Blume–Capel model on the trillium lattice, with J₁, J₂, J₃, J₄ and D

The infinite trillium lattice has sites (2,1,−1), (0,0,0), (−1,2,1), (1,−1,2), repeated with periods (4,0,0), (0,4,0) and (0,0,4), with metric R² = x² + y² + z². Each site has a spin S = 0 or ±1, and H = Σ J SᵢSⱼ + Σ D Sᵢ², counting each pair once, with couplings labelled by symmetry class.

class | R² | example | pairs per site
1 | 6 | (2,1,−1) to (0,0,0) | 3
2 | 14 | (0,0,0) to (3,2,1) | 6
3 | 16 | (0,0,0) to (4,0,0) | 3
4 | 22 | (0,0,0) to (−3,3,2) | 3

Bound the ground-state energy per site, E₀, for (J₁, J₂, J₃, J₄, D) = (20, −4, −7, −4, −6), (−20, 8, −8, 1, −1), (−5, 1, 2, 1, 3) and (4, 2, 3, −4, 10).

With spatial averages Q = ⟨S²⟩ and C = ⟨SᵢSⱼ⟩, the energy per site is E = 3J₁C₁ + 6J₂C₂ + 3J₃C₃ + 3J₄C₄ + DQ. An inequality that holds in every state of a small cluster can be averaged over all the cluster's symmetry images. That makes it a linear constraint on these moments in any configuration, periodic or not. Below, a, b, c, … are the values on a cluster's sites, in order, and brackets give the classes of their pairs. Each step adds a constraint that the last optimum violates, and minimizes E again. The steps were picked from a wider search, with the final certificate known.

For (20, −4, −7, −4, −6), E = −6Q + 60C₁ − 24C₂ − 21C₃ − 12C₄. Term by term, E ≥ −123 at the moments (Q, C₁, C₂, C₃, C₄) = (1, −1, 1, 1, 1).
On the triangle a (0,0,0), b (4,0,0), c (3,2,1) [bc in class 1; ac in 2; ab in 3], the integer N = b+c−2a has ⟨N⟩ = 0 and ⟨N²⟩ = 6Q + 2C₁ − 4C₂ − 4C₃, so N(N−1) ≥ 0 gives L₁ = 3Q + C₁ − 2C₂ − 2C₃ ≥ 0. It was −2 at the last optimum; now linear programming gives E ≥ −102 at (1, −1, 1, 0, 1).
On the triangle a (1,−1,−2), b (0,0,0), c (3,2,1) [ab in 1; bc in 2; ac in 4], (a+b−2c)(a+b−2c−1) ≥ 0 gives L₂ = 3Q + C₁ − 2C₂ − 2C₄ ≥ 0. It was −2; now E ≥ −99 at (1, −1, 0, 1, 1).
On the sites of L₁, (2b+c−3a)(2b+c−3a−1) ≥ 0 gives L₃ = 7Q + 2C₁ − 3C₂ − 6C₃ ≥ 0. It was −1; now E ≥ −96 at (1, −1, 1/3, 2/3, 2/3).
On (−2,1,−1), (0,0,0), (−1,2,1) [all pairs in class 1], ab + ac + bc ≥ −1 in all 3³ states, so L₄ = 1 + 3C₁ ≥ 0. It was −2; now E ≥ −65 at (1, −1/3, 5/9, 7/9, 7/9).
On the sites of L₁, −ab − ac + bc ≥ −1 in all 3³ states, so L₅ = 1 + C₁ − C₂ − C₃ ≥ 0. It was −2/3; now E ≥ −53 at (1, −1/3, 1/3, 1/3, 1).
On the sites of L₂, ab − ac − bc ≥ −1 in all 3³ states, so L₆ = 1 + C₁ − C₂ − C₄ ≥ 0. It was −2/3; now E ≥ −51 at (1, −1/3, −1/3, 1, 1).
On (1,3,−2), (0,0,0), (4,0,0) [ab in 2; bc in 3; ac in 4], ab − ac − bc ≥ −1 in all 3³ states, so L₇ = 1 + C₂ − C₃ − C₄ ≥ 0. It was −4/3; now E ≥ −47 at (1, −1/3, 1/9, 5/9, 5/9).
The certificate is E + 47 = 11L₄ + 18L₅ + 9L₆ + 3L₇ + 6(1 − Q), in which no term is negative. From above, a search of periodic cells suggests S = −1 where z ≡ 0 mod 3; otherwise S = +1 (12-site cell). Per cell SᵢSⱼ sums to −12 over 36, 8 over 72, 20 over 36 and 20 over 36 pairs, which matches the optimum, so E₀ = −47.
Relative to the ordering energy (a uniformly random configuration’s energy minus this one’s), −4 + 47 = 43, the gap went 177%, 128%, 121%, 114%, 42%, 14%, 9.3%, 0, and dropping one constraint reopens it to 51% (L₄), 23% (L₅), 14% (L₆) or 9.3% (L₇). For general couplings the multipliers are (3J₁ + 4J₂ + J₃ + J₄)/3 on L₄, J₄ − 2J₂ − 2J₃ on L₅, J₃ − 2J₂ − 2J₄ on L₆, 2J₂ − J₃ − J₄ on L₇ and −D on (1 − Q). Varying J₃ alone, the proof holds for −16 ≤ J₃ ≤ −4. Below −16 the structure is beaten by S = −1 where x ≡ 0 mod 2; otherwise S = +1 (4-site cell), with moments (1, −1/3, −1/3, 1, −1/3).

For (−20, 8, −8, 1, −1), E = −Q − 60C₁ + 48C₂ − 24C₃ + 3C₄. With L₁ to L₇, E ≥ −136 at (1, 1, −1, 1, −1).
On (2,1,−1), (0,0,0), (−1,2,1) [ab, bc in 1; ac in 2], (2b−a−c)(2b−a−c−1) ≥ 0 gives L₈ = 3Q − 4C₁ + C₂ ≥ 0. It was −2; now E ≥ −106 at (1, 1/2, −1, 1, −1).
On the sites of L₁, (a−2b+c)(a−2b+c−1) ≥ 0 gives L₉ = 3Q − 2C₁ + C₂ − 2C₃ ≥ 0. It was −1; now E ≥ −94 at (1, 1/2, −1, 1/2, −1).
On the sites of L₁, −ab + ac − bc ≥ −1 in all 3³ states, so L₁₀ = 1 − C₁ + C₂ − C₃ ≥ 0. It was −1; now E ≥ −70 at (1, 1/2, −1, −1/2, −1).
On the sites of L₈, −ab + ac − bc ≥ −1 in all 3³ states, so L₁₁ = 1 − 2C₁ + C₂ ≥ 0. It was −1; now E ≥ −52 at (1, 0, −1, 0, −1).
On (1,3,−2), (0,0,0), (3,2,1) [all pairs in class 2], ab + ac + bc ≥ −1 in all 3³ states, so L₁₂ = 1 + 3C₂ ≥ 0. It was −2; now E ≥ −48 at (1, 1/3, −1/3, 1/3, −1).
On (2,1,−1), (0,0,0), (−1,−2,1) [ab, bc in 1; ac in 4], −ab + ac − bc ≥ −1 in all 3³ states, so L₁₃ = 1 − 2C₁ + C₄ ≥ 0. It was −2/3; now E ≥ −46 at (1, 1/3, −1/3, 1/3, −1/3).
On a (2,1,−1), b (0,0,0), c (−1,2,1), d (3,2,1), e (1,−1,2), add these lines, whose means follow the arrows:
  −(ab + ad + bc + be) → −4C₁
  ac + ae + bd + ce − de → 3C₂
  −cd → −C₃
Over 3⁵ states the least sum is −2, so L₁₄ = 2 − 4C₁ + 3C₂ − C₃ ≥ 0. It was −2/3; now E ≥ −118/3 at (1, 1/9, −1/3, 5/9, −7/9).
The certificate is E + 118/3 = 14L₁₀ + (4/3)L₁₂ + 3L₁₃ + 10L₁₄ + (1 − Q). Take S = −1 where z ≡ 0, 1, 5 mod 6; otherwise S = +1 (12-site cell). Per cell SᵢSⱼ sums to 4 over 36, −24 over 72, 20 over 36 and −28 over 36 pairs, which matches the optimum, so E₀ = −118/3.
Relative to the ordering energy, −2/3 + 118/3 = 116/3, the gap went 250%, 172%, 141%, 79%, 33%, 22%, 17%, 0, and dropping one constraint reopens it to 12% (L₁₀), 1.7% (L₁₂), 1.7% (L₁₃) or 17% (L₁₄). For general couplings the multipliers are J₁ − 4J₃ + 2J₄ on L₁₀, (2J₁ + 6J₂ + J₃ + 4J₄)/3 on L₁₂, 3J₄ on L₁₃, J₃ − J₁ − 2J₄ on L₁₄ and −D on (1 − Q). Varying J₂ alone, the proof holds for J₂ ≥ 22/3. Below 22/3 the structure is beaten by S = −1 everywhere, with moments (1, 1, 1, 1, 1).

For (−5, 1, 2, 1, 3), E = 3Q − 15C₁ + 6C₂ + 6C₃ + 3C₄. With L₁ to L₁₄, E ≥ −37/3 at (5/9, 1/3, −1/3, −1, −1/3).
On (2,1,−1), (0,0,0), (4,0,0) [ab, ac in 1; bc in 3], (b+c−2a)(b+c−2a−1) ≥ 0 gives L₁₅ = 3Q − 4C₁ + C₃ ≥ 0. It was −2/3; now E ≥ −35/3 at (7/9, 1/3, −1/3, −1, −1/3).
On the sites of L₁₅, −ab − ac + bc ≥ −1 in all 3³ states, so L₁₆ = 1 − 2C₁ + C₃ ≥ 0. It was −2/3; now E ≥ −10 at (1/3, 0, −1/3, −1, −1).
On a (1,−1,−2), b (1,3,−2), c (2,1,−1), d (0,0,0), e (4,0,0), f (3,2,1), add:
  2c² → 2Q
  ad + ef − 2(ac + bc + cd + ce + cf) → −8C₁
  ae + bd + bf + df → 4C₂
  ab + de → 2C₃
  af + be → 2C₄
Over 3⁶ states the least sum is −2, so L₁₇ = 1 + Q − 4C₁ + 2C₂ + C₃ + C₄ ≥ 0. It was −4/3; now E ≥ −6 at (1/3, 0, −1/3, −1, 1/3).
On (0,0,0), (4,0,0) [in class 3], a² + b² + 2ab ≥ 0 in all 3² states, so L₁₈ = Q + C₃ ≥ 0. It was −2/3, but (1, 0, −1/3, −1, −1/3) still reaches −6.
On a (1,−1,−2), b (−2,1,−1), c (2,1,−1), d (0,0,0), e (−1,−2,1), f (−1,2,1), g (1,−1,2), add:
  2d² + a² + b² + c² + e² + f² + g² → 8Q
  2(ac + bf + eg) − 3(ad + bd + cd + de + df + dg) → −12C₁
  2(ab + ae + be + cf + cg + fg) → 12C₂
  2(ag + bc + ef) → 6C₃
  2(af + bg + ce) → 6C₄
Over 3⁷ states the least sum is 0, so L₁₉ = 4Q − 6C₁ + 6C₂ + 3C₃ + 3C₄ ≥ 0. It was −2; now E ≥ −5 at (1, 1/3, −1/3, −1/3, 1/3).
The certificate is E + 5 = 3L₁₆ + (3/2)L₁₇ + (1/2)L₁₉ + (1/2)(1 − Q). Take S = −1 where y + z ≡ 0, 3, 5 mod 8; otherwise S = +1 (8-site cell). Per cell SᵢSⱼ sums to 8 over 24, −16 over 48, −8 over 24 and 8 over 24 pairs, which matches the optimum, so E₀ = −5.
Relative to the ordering energy, 2 + 5 = 7, the gap went 105%, 95%, 71%, 14%, 14%, 0, and dropping one constraint reopens it to 36% (L₁₆), 4.8% (L₁₇) or 14% (L₁₉). The simpler choice of S = 0 everywhere has moments (0, 0, 0, 0, 0), so the certificate's nonzero terms are L₁₆ = 1, L₁₇ = 1 and 1 − Q = 1, and it lies 3·1 + (3/2)·1 + (1/2)·1 = 5 above the lower bound.

For (4, 2, 3, −4, 10), E = 10Q + 12C₁ + 12C₂ + 9C₃ − 12C₄. With L₁ to L₁₉, E ≥ −175/9 at (5/9, −1/3, −1/3, −5/9, 1).
On (0,0,0), (−3,3,2) [in class 4], (b−a)(b−a−1) ≥ 0 gives L₂₀ = Q − C₄ ≥ 0. It was −4/9; now E ≥ −19 at (1, −1/3, −1/3, −1, 1).
On (0,0,0), (4,0,0), (2,−3,3) [ab in 3; ac, bc in 4], (a+b−2c)(a+b−2c−1) ≥ 0 gives L₂₁ = 3Q + C₃ − 4C₄ ≥ 0. It was −2; now E ≥ −13 at (1, −1/3, −1/3, −1, 1/2).
On the sites of L₂₁, ab − ac − bc ≥ −1 in all 3³ states, so L₂₂ = 1 + C₃ − 2C₄ ≥ 0. It was −1; now E ≥ −21/2 at (1/2, −1/3, −1/3, −1/2, 1/4).
On a (2,1,−1), b (0,0,0), c (4,0,0), d (3,−2,1), e (3,2,1), f (1,−1,2), g (2,1,3), add:
  2f² + a² + b² + c² + d² + e² + g² → 8Q
  3(bf + df + fg) + 2(ab + ac + ae + cd + ce + eg) → 21C₁
  3(af + cf + ef) + 2(ad + bd + be + bg + cg + dg) → 21C₂
  2(ag + bc + de) → 6C₃
Over 3⁷ states the least sum is 0, so L₂₃ = 8Q + 21C₁ + 21C₂ + 6C₃ ≥ 0. It was −13; now E ≥ −43/14 at (1/2, −1/3, 2/7, −1/2, 1/4).
On a (2,1,−1), b (0,0,0), c (4,0,0), d (−1,−2,1), e (3,−2,1), f (3,2,1), g (2,−3,3), k (2,1,3), l (0,0,4), add:
  6(b² + d² + e² + g² + k² + l²) + 5(a² + c² + f²) → 51Q
  4(ab + ce + fk) + 3(ac + af + cf) − (bd + eg + kl) → 18C₁
  5(be + bk + ek) + 4(ae + bf + ck) − 3(dg + dl + gl) → 18C₂
  12(ak + bc + ef) − (bl + de + gk) → 33C₃
  −12(ad + bg + cg + dk + el + fl) → −72C₄
Over 3⁹ states the least sum is −3, so L₂₄ = 1 + 17Q + 6C₁ + 6C₂ + 11C₃ − 24C₄ ≥ 0. It was −16/7; now E ≥ −281/122 at (77/122, −1/3, 50/183, −77/122, 45/244).
On the sites of L₂₄, add:
  2(a² + b² + c² + d² + e² + f² + g² + k² + l²) → 18Q
  ab + ac + af + ce + cf + fk → 6C₁
  ae + be + bf + bk + ck + ek − (dg + dl + gl) → 3C₂
  4(ak + bc + ef) → 12C₃
  −4(ad + bg + cg + dk + el + fl) → −24C₄
Over 3⁹ states the least sum is 0, so L₂₅ = 6Q + 2C₁ + C₂ + 4C₃ − 8C₄ ≥ 0. It was −37/61; now E ≥ −5457/2495 at (1668/2495, 302/2495, −632/2495, −1069/2495, 713/2495).
On the sites of L₂₃, add:
  3(b² + d² + f² + g²) + 2(a² + c² + e²) → 18Q
  6(bf + df + fg) + 5(ab + cd + eg) + 4(ac + ae + ce) → 45C₁
  6(bd + bg + dg) + 5(ad + af + be + cf + cg + ef) → 48C₂
  5(ag + bc + de) → 15C₃
Over 3⁷ states the least sum is 0, so L₂₆ = 6Q + 15C₁ + 16C₂ + 5C₃ ≥ 0. It was −919/2495; now E ≥ −720/359 at (261/359, −42/359, −46/359, −40/359, 319/718).
The certificate is E + 720/359 = (654/359)L₂₂ + (43/359)L₂₃ + (66/359)L₂₄ + (177/359)L₂₅ + (177/359)L₂₆. Take S = −1 at (0,0,−4), (−4,4,−4), (3,−2,−3), (3,2,−3), (7,6,−3), (−3,3,−2), (1,7,−2), (5,7,−2), (−2,−3,−1), (−2,1,−1), (6,1,−1), (0,0,0), (4,4,0), (3,−2,1), (7,−2,1), (−1,6,1), (7,6,1), (1,−1,2), (−3,3,2), (2,−3,3), (6,1,3), (6,5,3), (−4,−4,4), (4,−4,4), (0,0,4), (−1,2,5), (3,2,5), (−1,6,5), (5,−1,6), (−3,3,6), (−2,−3,7), (2,−3,7), (2,5,7), (6,5,7); S = +1 at (0,−4,−4), (4,−4,−4), (4,0,−4), (−1,−2,−3), (3,6,−3), (−3,−1,−2), (1,−1,−2), (5,3,−2), (6,−3,−1), (2,1,−1), (−2,5,−1), (2,5,−1), (0,−4,0), (−4,0,0), (−1,2,1), (7,2,1), (3,6,1), (5,3,2), (−3,7,2), (5,7,2), (6,−3,3), (−2,5,3), (4,0,4), (−4,4,4), (0,4,4), (−1,−2,5), (7,−2,5), (7,2,5), (3,6,5), (1,3,6), (−3,7,6), (6,−3,7), (−2,1,7), (2,1,7); otherwise S = 0, with periods (12,0,0), (0,12,0), (0,0,12) (108-site cell). Per cell SᵢSⱼ sums to −48 over 324, −26 over 648, −2 over 324 and 118 over 324 pairs, and the moments are (17/27, −4/27, −13/324, −1/162, 59/162), so −720/359 ≤ E₀ ≤ −7/18. The gap, (654/359)·(43/162) + (43/359)·(113/108) + (66/359)·(143/81) + (177/359)·(163/324) + (177/359)·(143/162) = 10447/6462, comes from L₂₂ = 43/162, L₂₃ = 113/108, L₂₄ = 143/81, L₂₅ = 163/324 and L₂₆ = 143/162. The search did not close it.
Relative to the ordering energy, 20/3 + 7/18 = 127/18, the gap went 270%, 264%, 179%, 143%, 38%, 27%, 25%, 23%, and dropping one constraint widens it to 35% (L₂₂), 24% (L₂₃), 25% (L₂₄), 27% (L₂₅) or 25% (L₂₆). The simpler choice of S = −1 where 2x + 3y − 2z ≡ 0, 1, 5, 6, 12, 18, 19, 23 mod 24; S = +1 for 2, 3, 4, 8, 9, 14, 15, 21; otherwise S = 0 (24-site cell) has moments (2/3, −1/9, −1/24, −1/12, 13/36), so the certificate's nonzero terms are L₂₂ = 7/36, L₂₃ = 13/8, L₂₄ = 11/6, L₂₅ = 37/72 and L₂₆ = 5/4, and it lies (654/359)·(7/36) + (43/359)·(13/8) + (66/359)·(11/6) + (177/359)·(37/72) + (177/359)·(5/4) = 2521/1436 above the lower bound.

The searches whose results were kept took 2 s.